Bounds on the magnetization curve of the spin-1/2 Heisenberg antiferromagnet on the bilayer kagome lattice, J = (1, 1/3)

Spins 1/2 sit on the infinite bilayer kagome lattice. Its 2D cell has six sites (A1 to A6), and A2(0,1) is A2 shifted by (0,1) cells. Each cell's 15 bonds form two symmetry classes:
class 1, J₁ = 1: A1–A2, A1–A2(0,1), A1–A3, A1–A3(−1,1), A2–A3, A2–A3(−1,0), A4–A5, A4–A5(−1,1), A4–A6, A4–A6(0,1), A5–A6, A5–A6(1,0) (in a layer, making separate nets)
class 2, J₂ = 1/3: A1–A4, A2–A6, A3–A5 (rungs, making dimers)
H = Σ J Sᵢ·Sⱼ − h Σ Sᶻᵢ counts each bond once, with ħ = 1. Bound the ground-state energy per site e at every h ≥ 0, and the field h* at which all spins become polarized.

Decimal bounds and ranges are rounded outwards (lower ends down, upper ends up). Gaps and the trial energy's size come from the rounded bounds.

Let c₁, c₂ be the mean of ⟨S·S⟩ over each class, and m that of ⟨Sᶻ⟩. Then e = 2c₁ + (1/6)c₂ − hm. A piece with total spin T has Tᶻ ≤ T, so any rising line under its levels, plotted against T, is an operator inequality in Tᶻ. Averaged over the piece's symmetry copies, it holds for these means in any state. S₁, S₂, … are a piece's spins as listed, and a sum of spins shares its letter with its quantum number.

The bond A1–A2 has levels −3/4, 1/4 at T = 0, 1, so c₁ ≥ max[−3/4, 2m − 3/4].
The bond A1–A4 likewise gives c₂ ≥ max[−3/4, 2m − 3/4].
(a) On the triangle {A1, A2, A3}, T = S₁+S₂+S₃ gives S₁·S₂ + S₁·S₃ + S₂·S₃ = (1/2)T(T+1) − 9/8. Its lowest level for each T is −3/4, 3/4 at T = 1/2, 3/2, and Tᶻ averages to 3m. So
  3c₁ ≥ max[−3/4, (9/2)m − 3/2].

Minimizing e under these, with c₁ ≤ 1/4, c₂ ≤ 1/4 and |m| ≤ 1/2, gives a broken line:
h | optimal c₁, c₂ | optimal m | e ≥
0 to 1/3 | −1/4, −3/4 | 0 | −5/8
1/3 to 10/3 | −1/4, −5/12 | 1/6 | −41/72 − (1/6)h
above 10/3 | 1/4, 1/4 | 1/2 | 13/24 − (1/2)h
As e is concave in h, and its slope is at least −1/2, only the corners need proof, each by a positive combination of the inequalities:
  h = 0: e = (1/6)c₂ + 2c₁ ≥ −1/8 − 1/2 = −5/8
  h = 1/3: e = (1/6)(c₂ − 2m) + 2c₁ ≥ −1/8 − 1/2 = −5/8
  h = 10/3: e = (1/6)(c₂ − 2m) + (2c₁ − 3m) ≥ −1/8 − 1 = −9/8

Trial states give upper bounds. In the cone state the spins have azimuth 0° at A1, 120° at A2, 240° at A3, 180° at A4, 60° at A5, 300° at A6 in every cell, and one polar angle θ. So e ≤ −(7/24) sin²θ + (13/24) cos²θ − (1/2)h cos θ, which is least at cos θ = (3/10)h, up to 1.
State 1 has all spins up: c₁ = 1/4, c₂ = 1/4 and m = 1/2, so e ≤ 13/24 − (1/2)h.

The pieces are added one at a time below. Gaps are relative to 0.291, the size of the trial energy at h = 0. The last column is what the inequalities allow once e is at most the trial energy, before that is rounded.
h | e ≥ from bonds | with (a) | e ≤ | gap | m over its saturated value
0 | −1.625 | −0.625 | −0.291 (cone) | 115% | ≤ 0.50
0.5 | −1.625 | −0.653 | −0.310 (cone) | 118% | ≤ 0.58
1 | −1.625 | −0.737 | −0.366 (cone) | 127% | ≤ 0.65
1.5 | −1.625 | −0.820 | −0.460 (cone) | 124% | ≤ 0.73
2 | −1.625 | −0.903 | −0.591 (cone) | 107% | ≤ 0.80
2.5 | −1.625 | −0.987 | −0.760 (cone) | 78% | 0.12 to 0.88
3 | −1.625 | −1.070 | −0.966 (cone) | 36% | 0.25 to 0.95

Above h = 10/3 the lower bound equals the polarized state's energy, so h* ≤ 10/3 < 3.334. The cone is lower than that state up to h = 10/3. So h* = 10/3 exactly.